Quantum bond vibrations in an acyclic C₁₃H₁₅ skeleton

In a Su–Schrieffer–Heeger model without Coulomb terms, 13 π electrons in all, each of spin ½, move on 13 carbon atoms, bonded along 1–2–3–4–5–6–7–8–9, 2–13, 5–11–12, 7–10. The one-electron matrix h has −t on each of the 12 bonds, and each t is the coordinate of its own untruncated oscillator, with the potential (t − 1)²/κ and the quantum ω. In units of an unstrained bond's hopping, κ = 0.5 and ω = 0.1. Enclose the ground energy E, counted from the free oscillators' zero-point energy.

Bounds are rounded outwards (lower ones down, upper ones up), and both terms of a bond's energy are rounded so as to lower it. The tables' gaps come from the printed numbers.

At t = 1, det(x + h) = x(x⁴ − 4x² + 2)(x⁸ − 8x⁶ + 18x⁴ − 11x² + 1). The occupied Hückel levels are −2.143, −1.848, −1.583, −0.890, −0.765, −0.331, 0, the last singly, which before rounding give −15.121. A Lewis structure that doubles 2–13, 3–4, 5–6, 7–10, 8–9, 11–12, at t = 1.5, gives E ≤ −6·2.5 = −15.

At any geometry the electrons' energy is at least −tr|X|, with X = h − μ, and tr|X| ≤ tr(A + XA⁻¹X)/2 for every matrix A > 0. That is quadratic in the t's, so H lies above a set of softened harmonic oscillators. For μ = 0 and a diagonal A, each atom adds −A/2. A bond gains −ct², with c the mean of 1/A on its two atoms, and its ground energy is −c/(1 − κc) + (ω/2)(√(1 − κc) − 1).
A = 1.9, as in McClelland's bound, gives E ≥ −13·0.95 − 12(0.7143 + 0.0071) = −21.0068. Better, take A = 1.4 on the five atoms with one bond, 1.9 on the five atoms with two bonds and 2.3 on the three atoms with three bonds:
two bonds of type 1–2: c = 165/266, 1 − κc = 367/532, energy −0.8992 − 0.0085
three bonds of type 1–3: c = 185/322, 1 − κc = 459/644, energy −0.8062 − 0.0078
one bond of type 2–2: c = 10/19, 1 − κc = 14/19, energy −0.7143 − 0.0071
six bonds of type 2–3: c = 210/437, 1 − κc = 332/437, energy −0.6326 − 0.0065
So E ≥ −(5·1.4 + 5·1.9 + 3·2.3)/2 − 2·0.9077 − 3·0.814 − 1·0.7214 − 6·0.6391 = −20.5134.

From above, relaxing the bonds to t = 1 + κp, with p the bond order, moves the levels to −2.76, −2.39, −2.07, −1.31, −1.14, −0.56, 0, at an elastic cost of 2.676. From the unrounded levels, that determinant gives E ≤ −17.753, and mixing in states with one phonon and one electron–hole pair gives E ≤ −17.781 (20 ms). The tables give upper minus lower bound relative to the upper bound's gain over Hückel, here 2.660. The choice A = |X|, with μ at the Fermi level, makes the inequality exact at one geometry, but here μ lies on the half-filled level, so |X| is singular. The first two rows are worked above, and the last bound is a separate certificate with a full matrix A.
A | E ≥ | gap
a number | −21.0068 | 121%
by number of bonds | −20.5134 | 103%
optimized (30 ms) | −18.058 | 10%

The optimized A leaves frequencies of 0.15, 0.67, 0.71, 0.73, 0.76, 0.77, 0.78, 0.83, 0.84, 0.87, 0.88, 0.88 times ω. Against the determinant it loses 0.305, 48% of that in the potential's minimum and 52% in zero-point energy, while the phonon admixture gains 0.028. Uncertified:
bonds | relaxed t | mean t in the lower bound
1–2, 2–13 | 1.33 | 1.33
2–3 | 1.18 | 1.18
3–4 | 1.43 | 1.42
4–5 | 1.20 | 1.21
5–6 | 1.39 | 1.38
5–11 | 1.19 | 1.19
6–7 | 1.21 | 1.21
7–8 | 1.17 | 1.17
7–10 | 1.42 | 1.41
8–9 | 1.47 | 1.47
11–12 | 1.46 | 1.46

one change | range of relaxed t | E ≥, optimized A | E ≤ | gap
ω = 0.03 | as above | −17.946 | −17.762 | 7.0%
ω = 0.3 | as above | −18.357 | −17.829 | 19%
ω = 0.5 | as above | −18.633 | −17.870 | 28%
ω = 1 | as above | −19.268 | −17.952 | 46%
κ = 0.1 | 1.04 to 1.09 | −15.729 | −15.647 | 16%
κ = 0.2 | 1.08 to 1.18 | −16.311 | −16.176 | 13%
κ = 0.3 | 1.11 to 1.28 | −16.892 | −16.708 | 12%
κ = 1.2 | 1.34 to 2.15 | −22.211 | −21.618 | 9.1%
κ = 1.5 | 1.40 to 2.44 | −24.023 | −23.297 | 8.9%